When does the tail 1/r⁶ − 1/r⁸ outside a hard core first bind in two dimensions, |m| = 1? Pointwise and averaged bounds

Take H = −∇² − g v(r) (ħ = 1, mass ½) in the continuum in two dimensions, with v(r) = 1/r⁶ − 1/r⁸ outside a hard core at r = 1, where the wavefunction vanishes. Bound states with |m| = 1 appear at g = g₁, g₂, …. Write the radial function at zero energy as f/r, and bound g₁ by iterating from f₀ = 1 − 1/r. Compare the start 1 − 1/r², and the case of |m| = 2.

Bounds are rounded outwards (lower ones down, upper ones up), and Temple's parameter ρ is rounded down. Errors and gaps come from the printed numbers.

Let h = Gf be the bounded solution of −h″ + h′/r = v f with h(1) = 0. G has a positive kernel and eigenvalues 1/gⱼ, so g₁ lies between the extremes of f/Gf for any positive f (Collatz–Wielandt). Put fₙ₊₁ = Gfₙ.

v f₀ = 1/r⁶ − 1/r⁷ − 1/r⁸ + 1/r⁹
f₁ = 41/5040 − 1/(24r⁴) + 1/(35r⁵) + 1/(48r⁶) − 1/(63r⁷)
f₀/f₁ has an interior minimum just above 72.7 at r ≈ 1.6, and has its maximum 1/(41/5040) = 5040/41 ≈ 122.93 at r = ∞.
v f₁ = 41/(5040r⁶) − 41/(5040r⁸) − 1/(24r¹⁰) + 1/(35r¹¹) + 1/(16r¹²) − 2/(45r¹³) − 1/(48r¹⁴) + 1/(63r¹⁵)
f₂ = 1207/11531520 − 41/(120960r⁴) + 41/(241920r⁶) + 1/(1920r⁸) − 1/(3465r⁹) − 1/(1920r¹⁰) + 2/(6435r¹¹) + 1/(8064r¹²) − 1/(12285r¹³)
f₁/f₂ has an interior minimum just above 75.46 at r ≈ 1.6, and has its maximum (41/5040)/(1207/11531520) = 93808/1207 ≈ 77.720 at r = ∞. Then f₃ is found in the same way, but not written out.

G is symmetric, so aᵢ₊ⱼ = ∫₁^∞ v fᵢ fⱼ dr/r depends only on i + j, and each aₖ/aₖ₊₁ is a Rayleigh quotient above g₁.
a₀ = 1/6 − 2/7 + 2/9 − 1/10 = 1/315 ≈ 0.003174603
a₁ = 15161/363242880 ≈ 0.00004173791, a₀/a₁ = 1153152/15161 ≈ 76.06042
a₂ ≈ 5.502814×10⁻⁷, a₁/a₂ = 391760240/5165049 ≈ 75.84831
a₃ ≈ 7.257007×10⁻⁹, a₂/a₃ ≈ 75.82760
a₄ ≈ 9.570684×10⁻¹¹, a₃/a₄ ≈ 75.82537

Temple's inequality needs a number ρ ≤ g₂. Here Tr G = ∫₁^∞ r v (1 − 1/r²) dr/2 = 1/48 ≈ 0.020833, so g₁ ≤ a₁/a₂ ≤ 75.85 gives g₂ ≥ 1/(1/48 − 1/75.85) ≥ 130. With ρ = 130, g₁ ≥ (ρaₖ₊₁ − aₖ)/(ρaₖ₊₂ − aₖ₊₁) if the numerator is positive, and k = 0 gives about 0.00225133/0.0000297987. The row for fₙ gives the extremes of fₙ₋₁/fₙ, and then Temple's lower and Rayleigh's upper bound from the unrounded moments up to a₂ₙ, each pair with its relative gap.

iterate | least ratio | greatest | gap/g₁ | Temple | Rayleigh | gap/g₁
f₁ | 72.7 | 123.0 | 66% | 75.55 | 75.849 | 0.39%
f₂ | 75.46 | 77.8 | 3.1% | 75.8222 | 75.82538 | 0.0042%
f₃ | 75.780 | 76.04 | 0.34% | 75.825018 | 75.8250700 | 0.000069%

A validated node count gives 75.82506236 < g₁ < 75.82506237, and g₂ ≈ 327.5. Measured from the middle of that interval, the last step divided the least ratio's error by 8.1 and Rayleigh's by 42. Knowing g₂ ≥ 327 would raise Temple's bound at f₂ to 75.82470, and cut its error from 0.0038% to 0.00048%.

Starting instead from f₀ = 1 − 1/r²:
v f₀ = 1/r⁶ − 2/r⁸ + 1/r¹⁰
f₁ = 1/80 − 1/(24r⁴) + 1/(24r⁶) − 1/(80r⁸)
f₀/f₁ has an interior minimum just above 71.4 at r ≈ 2.0, and has its maximum, from the slopes, 2/(1/60) = 120 at r = 1.
v f₁ = 1/(80r⁶) − 1/(80r⁸) − 1/(24r¹⁰) + 1/(12r¹²) − 13/(240r¹⁴) + 1/(80r¹⁶)
f₂ = 3/17920 − 1/(1920r⁴) + 1/(3840r⁶) + 1/(1920r⁸) − 1/(1440r¹⁰) + 13/(40320r¹²) − 1/(17920r¹⁴)
f₁/f₂ has an interior minimum just above 74.5 at r ≈ 2.8, and has its maximum, from the slopes, (1/60)/(17/80640) = 1344/17 ≈ 79.059 at r = 1.
a₀ = 1/6 − 3/8 + 3/10 − 1/12 = 1/120 ≈ 0.008333333
a₁ = 1/480 − 1/320 − 7/2400 + 1/96 − 11/1120 + 1/240 − 1/1440 = 11/100800 ≈ 0.0001091270, a₀/a₁ = 840/11 ≈ 76.36364
a₂ = 17/11827200 ≈ 1.437365×10⁻⁶, a₁/a₂ = 3872/51 ≈ 75.92157
So a₁/a₂ gives g₁ ≤ 75.922, an error of 0.13% instead of 0.032%, and f₁/f₂ lies between 74.5 and 79.1, a gap of 6.1% instead of 3.1%.

For |m| = 2, the radial function is f/r², −h″ + 3h′/r = v f with h(1) = 0, and aᵢ₊ⱼ = ∫₁^∞ v fᵢ fⱼ dr/r³. From f₀ = 1 − 1/r:
v f₀ = 1/r⁶ − 1/r⁷ − 1/r⁸ + 1/r⁹
f₁ = 593/110880 − 1/(32r⁴) + 1/(45r⁵) + 1/(60r⁶) − 1/(77r⁷)
f₀/f₁ has an interior minimum just above 116 at r ≈ 1.7, and has its maximum, from the slopes, 1/(19/3960) = 3960/19 ≈ 208.42 at r = 1. Then f₂ is found in the same way, but not written out.
a₀ = 1/8 − 2/9 + 2/11 − 1/12 = 1/792 ≈ 0.001262626
a₁ ≈ 0.000010075966, a₀/a₁ = 122522400/977749 ≈ 125.3107
a₂ ≈ 8.0999668×10⁻⁸, a₁/a₂ ≈ 124.3952
a₃ ≈ 6.5208137×10⁻¹⁰, a₂/a₃ ≈ 124.2171
a₄ ≈ 5.2512879×10⁻¹², a₃/a₄ ≈ 124.1755
Tr G² = 13/179200 ≈ 0.000072545 and g₁ ≤ a₁/a₂ ≤ 124.4 allow ρ = 355. Temple's quotient at f₂ is about (1.5048922×10⁻⁷)/(1.2121258×10⁻⁹), so the moments give 124.1531 ≤ g₁ ≤ 124.176, while f₁/f₂ lies between 121.8 and 131.3. These gaps are 0.018% and 7.7% of the node count's g₁ ≈ 124.16.